A sum of squares for the cluster model in a field on an infinite comb

Each site has a spin ½ with Pauli matrices X, Y, Z, and a string is a product of these. H is the sum of h over all shifts of the site numbers by multiples of 2. Enclose the ground-state energy per cell, e₀, for
  (a) h = −Z₁X₃Z₄Z₅ − Z₁X₂ − Y₁ − Y₂
  (b) h = −Z₁X₃Z₄Z₅ − 2Z₁X₂ − 3Y₁ − 3Y₂

Bounds are rounded outwards (lower ones down, upper ones up). Unless stated otherwise, percentages come from the rounded numbers as printed.

(a) Giving each term its own lowest eigenvalue, e₀ ≥ −4. The aim is to write the energy as a constant plus squares A†A, whose means cannot be negative. H is unchanged by shifts. Average the ground state over them, and write ≃ between operators that then have equal means. In A†A, two strings with real coefficients leave a cross term only if they commute, and a relative factor i reverses that. Take
  A₁ = 9 − 4Z₃X₄ − 8Y₄ + 4iZ₁X₃X₄Z₅
    A₁†A₁ = 177 − 72Z₃X₄ − 144Y₄ + 32Z₁Y₃Z₅ − 64Z₁X₃Z₄Z₅ ≃ 177 − 72Z₁X₂ − 144Y₂ + 32Z₁Y₃Z₅ − 64Z₁X₃Z₄Z₅
  A₂ = 6Y₁ − 3Y₃ − 3Y₅ − 5iX₁X₂
    A₂†A₂ = 79 − 36Y₁Y₃ − 36Y₁Y₅ − 60Z₁X₂ + 18Y₃Y₅ ≃ 79 − 18Y₁Y₃ − 36Y₁Y₅ − 60Z₁X₂
  A₃ = 11 − 4Z₁X₃Z₄Z₅ − 4Y₁ − Y₃ − 5Y₅ − 2iZ₁Z₂ − 4Z₁Y₃Y₄Z₅
    A₃†A₃ = 199 − 88Z₁X₃Z₄Z₅ − 88Y₁ − 22Y₃ − 110Y₅ − 88Z₁Y₃Y₄Z₅ + 32Z₃X₄ + 8Y₁Y₃ + 40Y₁Y₅ − 16X₁Z₂ + 10Y₃Y₅ + 8Z₁Y₄Z₅ ≃ 199 − 88Z₁X₃Z₄Z₅ − 220Y₁ − 88Z₁Y₃Y₄Z₅ + 32Z₁X₂ + 18Y₁Y₃ + 40Y₁Y₅ − 16X₁Z₂ + 8Z₁Y₄Z₅
  A₄ = 5Z₃ − 6X₄ + iX₃ + 4iZ₄ − 2iZ₁Y₃Z₄Z₅ − 2iZ₁X₃Y₄Z₅
    A₄†A₄ = 86 − 68Z₃X₄ − 10Y₃ − 44Z₁X₃Z₄Z₅ + 44Z₁Y₃Y₄Z₅ − 48Y₄ + 8X₃Z₄ − 4Z₁Y₄Z₅ − 16Z₁Y₃Z₅ ≃ 86 − 68Z₁X₂ − 10Y₁ − 44Z₁X₃Z₄Z₅ + 44Z₁Y₃Y₄Z₅ − 48Y₂ + 8X₁Z₂ − 4Z₁Y₄Z₅ − 16Z₁Y₃Z₅
Let W = A₁†A₁ + A₂†A₂ + A₃†A₃ + 2A₄†A₄, and compare it with the energy term by term:
operator | coefficient in W | in 240h
Z₁X₃Z₄Z₅ | −64 − 88 + 2·(−44) = −240 | −240
Z₁X₂ | −72 − 60 + 32 + 2·(−68) = −236 | −240
Y₁ | −220 + 2·(−10) = −240 | −240
Y₂ | −144 + 2·(−48) = −240 | −240
Z₁Y₃Z₅ | 32 + 2·(−16) = 0 | 0
Y₁Y₃ | −18 + 18 = 0 | 0
Y₁Y₅ | −36 + 40 = 4 | 0
Z₁Y₃Y₄Z₅ | −88 + 2·44 = 0 | 0
X₁Z₂ | −16 + 2·8 = 0 | 0
Z₁Y₄Z₅ | 8 + 2·(−4) = 0 | 0
1 | 177 + 79 + 199 + 2·86 = 627 | 0
So 240h ≃ W − 627 − 4Z₁X₂ − 4Y₁Y₅. As ⟨W⟩ ≥ 0 and no string's mean exceeds 1 in size, e₀ ≥ (−627 − 4 − 4)/240 = −127/48 ≥ −2.6459.

For an upper bound, start from the uniform mixture with Z₁X₂ = Z₁X₃Z₄Z₅ = 1, repeated every two sites. With c = cos θ and s = sin θ, U = exp(iθG/2) has U†PU = cP + i·sPG if P anticommutes with G. Apply U, with all its repeats, in turn for
  G = Z₁Z₂, c₁ = 15/17, s₁ = −8/17
  G = X₁X₂, c₂ = 40/41, s₂ = 9/41
Only products of the fixed strings have nonzero means in the starting state, so ⟨Z₁X₃Z₄Z₅⟩ = c₁c₂³ = 960000/1171657, ⟨Z₁X₂⟩ = c₁c₂ = 600/697, ⟨Y₁⟩ = c₁s₂ = 135/697, ⟨Y₂⟩ = −s₁c₂ = 320/697. This gives ⟨h⟩ = −960000/1171657 − 600/697 − 135/697 − 320/697 ≤ −2.3329.

Hence −2.6459 ≤ e₀ ≤ −2.3329, a gap of 13% of the trial energy's depth below the spectrum's mean (at 0). A ring of 12 sites gives −2.456 (uncertified). Of the unrounded lower bound's slack in that ring, in shares rounded to add up, the squares in turn hold 12%, 37%, 37%, 6%, and the leftover terms 8%.

(b) Term by term, e₀ ≥ −9. Average as before. Take
  A₁ = 10 − 10Y₅ − 3iZ₅Z₆ − Z₁Y₃Y₄Z₅ − Z₃Y₅Y₆Z₇
    A₁†A₁ = 211 − 200Y₅ − 20Z₁Y₃Y₄Z₅ − 20Z₃Y₅Y₆Z₇ − 60X₅Z₆ + 20Z₃Y₆Z₇ + 2Z₁X₃Y₄X₅Y₆Z₇ ≃ 211 − 200Y₁ − 40Z₁Y₃Y₄Z₅ − 60X₁Z₂ + 20Z₁Y₄Z₅ + 2Z₁X₃Y₄X₅Y₆Z₇
  A₂ = 4 − Z₁X₃Z₄Z₅ − 2Z₃X₄ − 3Y₄ − iX₃X₄
    A₂†A₂ = 31 − 8Z₁X₃Z₄Z₅ − 16Z₃X₄ − 24Y₄ + 4Z₁Y₃Y₄Z₅ − 2Z₁Y₄Z₅ − 4Y₃ + 6X₃Z₄ ≃ 31 − 8Z₁X₃Z₄Z₅ − 16Z₁X₂ − 24Y₂ + 4Z₁Y₃Y₄Z₅ − 2Z₁Y₄Z₅ − 4Y₁ + 6X₁Z₂
Let W = A₁†A₁ + 10A₂†A₂:
operator | in W | in 80h
Z₁X₃Z₄Z₅ | 10·(−8) = −80 | −80
Z₁X₂ | 10·(−16) = −160 | −160
Y₁ | −200 + 10·(−4) = −240 | −240
Y₂ | 10·(−24) = −240 | −240
Z₁Y₃Y₄Z₅ | −40 + 10·4 = 0 | 0
X₁Z₂ | −60 + 10·6 = 0 | 0
Z₁Y₄Z₅ | 20 + 10·(−2) = 0 | 0
Z₁X₃Y₄X₅Y₆Z₇ | 2 | 0
1 | 211 + 10·31 = 521 | 0
So 80h ≃ W − 521 − 2Z₁X₃Y₄X₅Y₆Z₇. Thus e₀ ≥ (−521 − 2)/80 = −6.5375.

For an upper bound, take the state (unnormalized, with Z = 1 on ↑), repeated every two sites:
  3|↑↑⟩ + (1 + 3i)|↑↓⟩ + (1 + 3i)|↓↑⟩ − 3|↓↓⟩ on sites 1 and 2, with ⟨Y₁⟩ = ⟨Y₂⟩ = 18/19, ⟨Z₁⟩ = 0, ⟨X₁Z₂⟩ = ⟨Z₁X₂⟩ = 6/19
A term's mean is the product of its parts' means in the blocks. This gives ⟨h⟩ = −2·(6/19) − 3·(18/19) − 3·(18/19) = −120/19 ≤ −6.3157.

Hence −6.5375 ≤ e₀ ≤ −6.3157, a gap of 3.5% of the trial energy's depth below the spectrum's mean (at 0). A ring of 12 sites gives −6.373. The squares hold 25%, 60%, and the leftover terms 15%.